A waveguide of width 4 with one bulge

x | 0 | 1 | 7 | 9 | 12 | 15 | 17 | 18 | 24 | 27 | 33 | 37
ceiling | 4 | 5 | 4 | 2 | 4 | 2 | 3 | 2 | 3 | 4 | 2 | 4
floor | 0 | 0 | 0 | 0 | 0 | 0 | 0 | 0 | 0 | 0 | 0 | 0

Two hard walls run straight between these heights, and level beyond them. Bound the eigenvalues λₙ of −∇² below the continuum.

Bounds are rounded outwards (lower ones down, upper ones up). Gaps and percentages come from the printed numbers.

The continuum's edge is π²/16 = 0.6168503. A cross-section of width w costs at least V = π²/w², so the lowest level of −f″ + Vf is a lower bound. Trial states f(x) times the local transverse ground state instead see W = V + (π²(a² + ab + b²)/3 + (a − b)²/4)/w², where a and b are the floor's and ceiling's slopes. So every level of −f″ + Wf is an upper bound (Born–Huang).

x | w | a, b | Ww²
0 to 1 | 4 to 5 | 0, 1 | 4π²/3 + 1/4 = 13.41
1 to 7 | 5 to 4 | 0, −1/6 | 109π²/108 + 1/144 = 9.968
7 to 9 | 4 to 2 | 0, −1 | 4π²/3 + 1/4 = 13.41
9 to 12 | 2 to 4 | 0, 2/3 | 31π²/27 + 1/9 = 11.44
12 to 15 | 4 to 2 | 0, −2/3 | 31π²/27 + 1/9 = 11.44
15 to 17 | 2 to 3 | 0, 1/2 | 13π²/12 + 1/16 = 10.75
17 to 18 | 3 to 2 | 0, −1 | 4π²/3 + 1/4 = 13.41
18 to 24 | 2 to 3 | 0, 1/6 | 109π²/108 + 1/144 = 9.968
24 to 27 | 3 to 4 | 0, 1/3 | 28π²/27 + 1/36 = 10.26
27 to 33 | 4 to 2 | 0, −1/3 | 28π²/27 + 1/36 = 10.26
33 to 37 | 2 to 4 | 0, 1/2 | 13π²/12 + 1/16 = 10.75

At the energy edge − κ², the solution that decays on the left starts with f′/f = κ. By Sturm, a level lies lower exactly if f has a node or ends with f′/f < −κ. In unit steps, integrate with each step's least V at κ = 0.32, and with its largest W at κ = 0.11. The integration carries unrounded values.

to x | w there | least V | f′/f | largest W | f′/f
1 | 5 | 0.395 | 0.146 | 0.838 | 0.296
2 | 29/6 | 0.395 | 0.019 | 0.427 | 0.081
3 | 14/3 | 0.422 | −0.075 | 0.458 | −0.068
4 | 9/2 | 0.453 | −0.148 | 0.492 | −0.198
5 | 13/3 | 0.487 | −0.207 | 0.531 | −0.344
6 | 25/6 | 0.526 | −0.246 | 0.574 | −0.575
7 | 4 | 0.568 | −0.255 | 0.623 | −1.301
8 | 3 | 0.617 | −0.206 | 1.490 | node
9 | 2 | 1.097 | 0.344 | 3.352 | –
10 | 8/3 | 1.388 | 0.810 | 2.861 | –
11 | 10/3 | 0.888 | 0.664 | 1.609 | –
12 | 4 | 0.617 | 0.465 | 1.030 | –
13 | 10/3 | 0.617 | 0.389 | 1.030 | –
14 | 8/3 | 0.888 | 0.536 | 1.609 | –
15 | 2 | 1.388 | 0.860 | 2.861 | –
16 | 5/2 | 1.579 | 1.008 | 2.689 | –
17 | 3 | 1.097 | 0.810 | 1.721 | –
18 | 2 | 1.097 | 0.773 | 3.352 | –
19 | 13/6 | 2.102 | 1.212 | 2.492 | –
20 | 7/3 | 1.813 | 1.147 | 2.123 | –
21 | 5/2 | 1.579 | 1.046 | 1.831 | –
22 | 8/3 | 1.388 | 0.951 | 1.595 | –
23 | 17/6 | 1.229 | 0.864 | 1.402 | –
24 | 3 | 1.097 | 0.784 | 1.242 | –
25 | 10/3 | 0.888 | 0.658 | 1.140 | –
26 | 11/3 | 0.734 | 0.535 | 0.924 | –
27 | 4 | 0.617 | 0.418 | 0.763 | –
28 | 11/3 | 0.617 | 0.368 | 0.763 | –
29 | 10/3 | 0.734 | 0.427 | 0.924 | –
30 | 3 | 0.888 | 0.550 | 1.140 | –
31 | 8/3 | 1.097 | 0.711 | 1.443 | –
32 | 7/3 | 1.388 | 0.896 | 1.885 | –
33 | 2 | 1.813 | 1.112 | 2.566 | –
34 | 5/2 | 1.579 | 1.042 | 2.689 | –
35 | 3 | 1.097 | 0.816 | 1.721 | –
36 | 7/2 | 0.806 | 0.620 | 1.195 | –
37 | 4 | 0.617 | 0.449 | 0.878 | –

The first ends above −0.32 with no node, so no level is below 0.5144. The second has a node, so λ₁ ≤ 0.6048. These and finer steps give these levels, where with V only the first is a bound:

step | levels with V | with W
1 | 0.5207 | 0.6029
1/4 | 0.5388 | 0.5785
1/32 | 0.5446 | 0.5719

Cutting off a lead 1.5 widths down with a Robin wall of coefficient κ leaves a tail that costs at least its threshold minus κ². So λₙ is at least the smaller of that and the cut region's n-th level, which finite elements bound by Lehmann–Goerisch. The same functions, with tails that decay at the rate κ, give upper bounds. Binding is the edge minus the upper bound.

n | κ | lower | upper | binding/edge | gap/binding
1 | 0.239 | 0.559683 | 0.559687 | 9.27% | 0.0070%

Neumann cuts at x = 0 and 37 leave level 2 at or above 0.8509, so exactly one level lies below the edge. Of the binding energy of λ₁, in steps of 1/32, V gives 126%, and W gives 79%.